A particle on a graph of five sites and six bonds with two leads

A particle hops with amplitude −1 along the bonds 1–2, 1–3, 2–3, 2–4, 3–4, 4–5, and along semi-infinite chains: one at site 2 and one at site 4. The graph's sites have energies ε, and the chains' sites 0. Is the bottom of the spectrum, E₀, a bound state below the band edge −2?
  (a) ε = (1, 0, 1, 1, 2)
  (b) ε = (2, 0, 1, 2, 0)
  (c) ε = (0, 0, 0, 0, 0)
  (d) ε = (−1, 0, −1, −1, 0)

Bounds are rounded outwards (lower ones down, upper ones up). Percentages come from the rounded numbers as printed.

(a) No hopping is positive, so for any positive ψ, H minus the ratios Hψ/ψ is a sum of squares. The least ratio is therefore a lower bound, even if ψ is not normalizable. Let ψ change by a factor x with each step out along a chain, where the ratio is then −x − 1/x. With x = 5/9 and ψ = (10, 20, 13, 13, 3), Hψ on the graph is
  10 − 20 − 13 = −23, −10 − 13 − 13 − 100/9 = −424/9, 13 − 10 − 20 − 13 = −30, 13 − 20 − 13 − 3 − 65/9 = −272/9, 6 − 13 = −7
The least ratio is −106/45 there and −106/45 outside, so E₀ ≥ −106/45 ≥ −2.3556.

For an upper bound, take x = 4/7 and ψ = (3, 6, 4, 4, 1). A chain at site i has the amplitudes ψᵢx, ψᵢx², …, which add ψᵢ²x²/(1 − x²) to the squared norm and −2ψᵢ²x/(1 − x²) to the energy. Over the chains Σψᵢ² = 52, so ⟨H⟩ = [−2(18 + 12 + 24 + 24 + 16 + 4) + 9 + 16 + 16 + 2 − 52·(56/33)]/[78 + 52·(16/33)] = −7961/3406 ≤ −2.3373. As that is below −2, the particle binds.

Hence −2.3556 ≤ E₀ ≤ −2.3373, a gap of 5.4% of the trial state's binding energy (2.3373 − 2 = 0.3373). Numerically (uncertified) E₀ ≈ −2.3385, so the lower bound has 93% of the slack.

(b) With x = 2/3 and ψ = (11, 28, 17, 15, 7), Hψ is
  22 − 28 − 17 = −23, −11 − 17 − 15 − 56/3 = −185/3, 17 − 11 − 28 − 15 = −37, 30 − 28 − 17 − 7 − 10 = −32, −15
The least ratio is −185/84 there and −13/6 outside, so E₀ ≥ −185/84 ≥ −2.2024.

For an upper bound, take x = 2/3 and ψ = (3, 8, 5, 4, 2). Over the chains Σψᵢ² = 80, so ⟨H⟩ = [−2(24 + 15 + 40 + 32 + 20 + 8) + 18 + 25 + 32 − 80·(12/5)]/[118 + 80·(4/5)] = −395/182 ≤ −2.1703. As that is below −2, the particle binds.

Hence −2.2024 ≤ E₀ ≤ −2.1703, a gap of 19% of the trial state's binding energy (2.1703 − 2 = 0.1703). Numerically E₀ ≈ −2.1726, so the lower bound has 93% of the slack.

(c) With x = 5/12 and ψ = (13, 19, 17, 17, 6), Hψ is
  −19 − 17 = −36, −13 − 17 − 17 − 95/12 = −659/12, −13 − 19 − 17 = −49, −19 − 17 − 6 − 85/12 = −589/12, −17
The least ratio is −659/228 there and −169/60 outside, so E₀ ≥ −659/228 ≥ −2.8904.

For an upper bound, take x = 2/5 and ψ = (6, 9, 8, 8, 3). Over the chains Σψᵢ² = 145, so ⟨H⟩ = [−2(54 + 48 + 72 + 72 + 64 + 24) − 145·(20/21)]/[254 + 145·(4/21)] = −8464/2957 ≤ −2.8623. As that is below −2, the particle binds.

Hence −2.8904 ≤ E₀ ≤ −2.8623, a gap of 3.3% of the trial state's binding energy (2.8623 − 2 = 0.8623). Numerically E₀ ≈ −2.8630, so the lower bound has 98% of the slack.

(d) With x = 1/3 and ψ = (18, 21, 25, 24, 7), Hψ is
  −18 − 21 − 25 = −64, −18 − 25 − 24 − 7 = −74, −25 − 18 − 21 − 24 = −88, −24 − 21 − 25 − 7 − 8 = −85, −24
The least ratio is −32/9 there and −10/3 outside, so E₀ ≥ −32/9 ≥ −3.5556.

For an upper bound, take x = 1/3 and ψ = (5, 6, 7, 7, 2). Over the chains Σψᵢ² = 85, so ⟨H⟩ = [−2(30 + 35 + 42 + 42 + 49 + 14) − 25 − 49 − 49 − 85·(3/4)]/[163 + 85·(1/8)] = −4886/1389 ≤ −3.5176. As that is below −2, the particle binds.

Hence −3.5556 ≤ E₀ ≤ −3.5176, a gap of 2.5% of the trial state's binding energy (3.5176 − 2 = 1.5176). Numerically E₀ ≈ −3.5198, so the lower bound has 94% of the slack.